Three different atoms in a one-dimensional trap

Atoms A, B and C of masses 1, 6 and 3 move on a continuous line, each in a harmonic trap with ħ = ω = 1. Pairs repel by gδ(x − x′), with g(AB) = 1, g(AC) = 3 and g(BC) = 0.5. E is the lowest level of even parity of the internal motion, without the centre of mass's ½.

Bounds are rounded outwards (lower ones down, upper ones up). Gaps come from the printed numbers.

In mass-scaled coordinates this is a plane oscillator, where a pair of reduced mass μ makes a δ line of strength γ = g√μ: 1√(6/7) = 0.92582 for AB, 3√(3/4) = 2.5981 for AC and 0.5√2 = 0.70711 for BC. Each ordering fills a wedge of angle φ, with cos²φ = (6/7) × (3/4)/1² = 9/14 (36.70°) for BAC, cos²φ = (6/7) × 2/6² = 1/21 (77.40°) for ABC and cos²φ = (3/4) × 2/3² = 1/6 (65.91°) for ACB. Free levels are 1, 3, 3, 3, 5, 5, 5, 5, …, and hard cores on all three pairs give 1 + 180°/77.40° in ABC, so 1 ≤ E ≤ 3.326.

In the free state with (0, 0) quanta along and across AB, √π V = 0.92582 + 2.5981 + 0.70711 ≈ 4.231, so first order estimates 1 + 4.231/√π = 3.387, beyond even the hard-core value.

Weinstein weakens each line by letting it act on only n Hermite modes. With G their free resolvent, each negative eigenvalue of 1/γ + G(ε) is a level lifted above ε. Take ε = 2.04 and the mode exp(−x²/2), which leaves 1.54 for the motion across. On one line G = Γ(−0.52)/2Γ(−0.02) = 0.0351. Between lines √π G = Σⱼ C(2j, j) 4⁻ʲ cos²ʲφ/(2j + 1 − ε):
AB and AC: −1/1.04 + (9/28)/0.96 + (243/1568)/2.96 + 0.0830/4.96 + 0.0467/6.96 + …, so the whole series gives G = −0.3074
AB and BC: −1/1.04 + (1/42)/0.96 + (1/1176)/2.96 + 3.37×10⁻⁵/4.96 + 1.41×10⁻⁶/6.96 + …, so G = −0.5283
AC and BC: −1/1.04 + (1/12)/0.96 + (1/96)/2.96 + (5/3456)/4.96 + 0.000211/6.96 + …, so G = −0.4913.
On AB, AC and BC, 1/γ + G = [[1.0801 + 0.0351, −0.3074, −0.5283], [−0.3074, 0.3849 + 0.0351, −0.4913], [−0.5283, −0.4913, 1.4142 + 0.0351]], with eigenvalues −0.0020, 1.11 and 1.87. Of one free level under 2.04, none can stay, so E ≥ 2.04. At 2.09, [[1.158, −0.271, −0.503], [−0.271, 0.463, −0.464], [−0.503, −0.464, 1.492]] lifts zero of one, too few.

Rayleigh–Ritz with polynomials in each wedge's polar coordinates gives upper bounds. Gaps are relative to the shift from 1, about 1.17.
n | trial functions | lower | upper | gap | time
1 | 7 | 2.04 | 2.19 | 13% | 90 ms
2 | 19 | 2.158 | 2.176 | 1.5% | 80 ms
4 | 61 | 2.1712 | 2.1747 | 0.30% | 0.10 s
8 | 127 | 2.17369 | 2.17462 | 0.079% | 0.16 s
16 | 271 | 2.17432 | 2.17462 | 0.026% | 0.32 s
32 | 433 | 2.174517 | 2.174611 | 0.0080% | 0.81 s
So 2.174517 ≤ E ≤ 2.174611. Eight modes give 1.922 without AB (whose trial ⟨V⟩ is 0.157), 1.674 without AC (whose trial ⟨V⟩ is 0.174) and 1.859 without BC (whose trial ⟨V⟩ is 0.235).

The same methods enclose the other low levels of this symmetry.
level | free | bounds (lower at n = 8) | all cores hard
second | 3 | [3.274180, 3.274188] | 1 + 180°/65.91° ≈ 3.731 in ACB
third | 3 | [3.90982, 3.91035] | 3 + 180°/77.40° ≈ 5.326 in ABC
fourth | 3 | [4.0715, 4.0734] | 1 + 360°/77.40° ≈ 5.651 in ABC
fifth | 5 | [5.223824, 5.223829] | 3 + 180°/65.91° ≈ 5.731 in ACB
sixth | 5 | [5.256147, 5.256180] | 1 + 180°/36.70° ≈ 5.905 in BAC

Scaling all couplings:
g(AB), g(AC), g(BC) | lower at n = 16 | upper
0.1, 0.3, 0.05 | 1.2181456 | 1.2181489
0.5, 1.5, 0.25 | 1.79391 | 1.79404
2, 6, 1 | 2.55759 | 2.55797
10, 30, 5 | 3.14378 | 3.14393